The ground-state spin of Cr₆Ni as a centred octahedron

Sites 1…6 are Cr³⁺ (s = 3/2); site 7 is Ni²⁺ (s = 1). H = Σ J Sᵢ·Sⱼ over 18 bonds (model values, cm⁻¹):
J = 8 on the path 1–2–…–7, 1–3, 1–4, 1–5, 1–7, 2–5, 2–6, 2–7, 3–6, 3–7, 4–6, 4–7, 5–7
Without diagonalizing, which total spin from 0 to 10 has the least energy E(S)? M is the total Sᶻ.

Bounds are rounded outwards (lower ones down, upper ones up). Differences and the percentage come from the printed bounds.

Lieb–Mattis fails on the loop 1–2–3–1, with its 3 antiferromagnetic bonds. A best collinear state turns 2, 3, 4, 5 down and frustrates 1–7, 2–3, 2–5, 3–4, 4–5, 6–7, for an energy −288 + 2×96 = −96 and |M| = 2.

S(A) sums the spins on the sites A, and a ⊗ b → c gives the sizes of two spins and of their sum. In a coupled state Sᵢ acts as gᵢS(A) (projection theorem), with g = 1 at first. Joining A to B adds the energy K times the product S(A)·S(B), where K = Σ J gᵢgⱼ over the bonds between them:
  Align S(1,6) to 3: g = 1/2.
  Align S(2,4,7) to 4: g = 1/4 for s = 1 and 3/8 for s = 3/2, inner bonds 2×8×1.5 = 24.
  Align S(3,5) to 3: g = 1/2.
  S(2,4,7) with S(3,5), 4 ⊗ 3 → 3: product (12 − 20 − 12)/2 = −10, K = 4×8×(3/8)×(1/2) + 2×8×(1/4)×(1/2) = 8, energy −80; g scales by (20 − 10)/12 = 5/6 and 1/6.
  S(1,6) with S(2,3,4,5,7), 3 ⊗ 3 → 0: product (0 − 12 − 12)/2 = −12, K = 4×8×(5/16)×(1/2) + 4×8×(1/12)×(1/2) + 2×8×(5/24)×(1/2) = 8, energy −96.
So min E ≤ 24 − 80 − 96 = −152, with S = 0. DMRG finds nothing lower, which leaves E(0) ≤ −152. Any sector with a lower bound above that is out.

Split H − 24M into solvable pieces and their symmetry images, whose minima add up to a lower bound. M′ is a piece's own M:
  S(1,2,3)² − 3M′ is least at spin 1/2: 0.75 − 3×(1/2) = −0.75 [8 images]
  S(1,2,3,7)² − 3M′ is least at spin 1/2: 0.75 − 3×(1/2) = −0.75 [8 images]
Bonds in several pieces get their full J: 4×2 = 8 on 1–2, 1–7 (and bonds equivalent by symmetry). The pieces' fields total 8×3 = 24 on every site. Subtract the squares' s(s+1) terms, 196. The sum is −8×0.75 − 8×0.75 − 196 = −208, so at M = S, E(S) ≥ −208 + 24S. That reaches −152 at S ≈ 2.33, and excludes S ≥ 3.

A moment bound minimizes ⟨H⟩ requiring only ⟨O†O⟩ ≥ 0 for spin polynomials O of a given degree (at degree 3, scalars and vectors on connected sites), and that S² acts as S(S+1) in the moments used. Optimality adds two facts about a sector's lowest state: ⟨[H, Sᵢ·Sⱼ×Sₖ]⟩ = 0, and ⟨[O, [H, O]]⟩ ≥ 0 for O = Σ c Sᵢ·Sⱼ. Certified bounds on E(S) (costs are for S = 0), with a dash where one wasn't run:
S | multiplets | degree 1 (3 moments, <0.1 s) ≥ | degree 2 (20, <0.1 s) ≥ | + optimality (20, <0.1 s) ≥ | + degree 3 (93, 4 s) ≥ | trial ≤
0 | 90 | −188.01 | −152.01 | −152.01 | −152.01 | −152.00
1 | 244 | −180.01 | −144.01 | −144.01 | −144.01 | −143.99
2 | 330 | −164.01 | −128.01 | – | – | –
The spins not listed are already excluded.

Degree 1 removes none; degree 2 removes S = 1 and 2. E(0) is enclosed to 0.01 cm⁻¹ (0.0066% of 152). So the ground state has S = 0, and not the collinear 2. The lowest level of another spin lies between −144.01 + 152 = 7.99 and −143.99 + 152.01 = 8.02 cm⁻¹ higher.

Uncertified, symmetrized ⟨Sᵢ·Sⱼ⟩ at S = 0 in the last relaxation (trial state in brackets), for one bond of each symmetry class: −1.42 (−1.42) on 1–2, −0.33 (−0.33) on 1–7.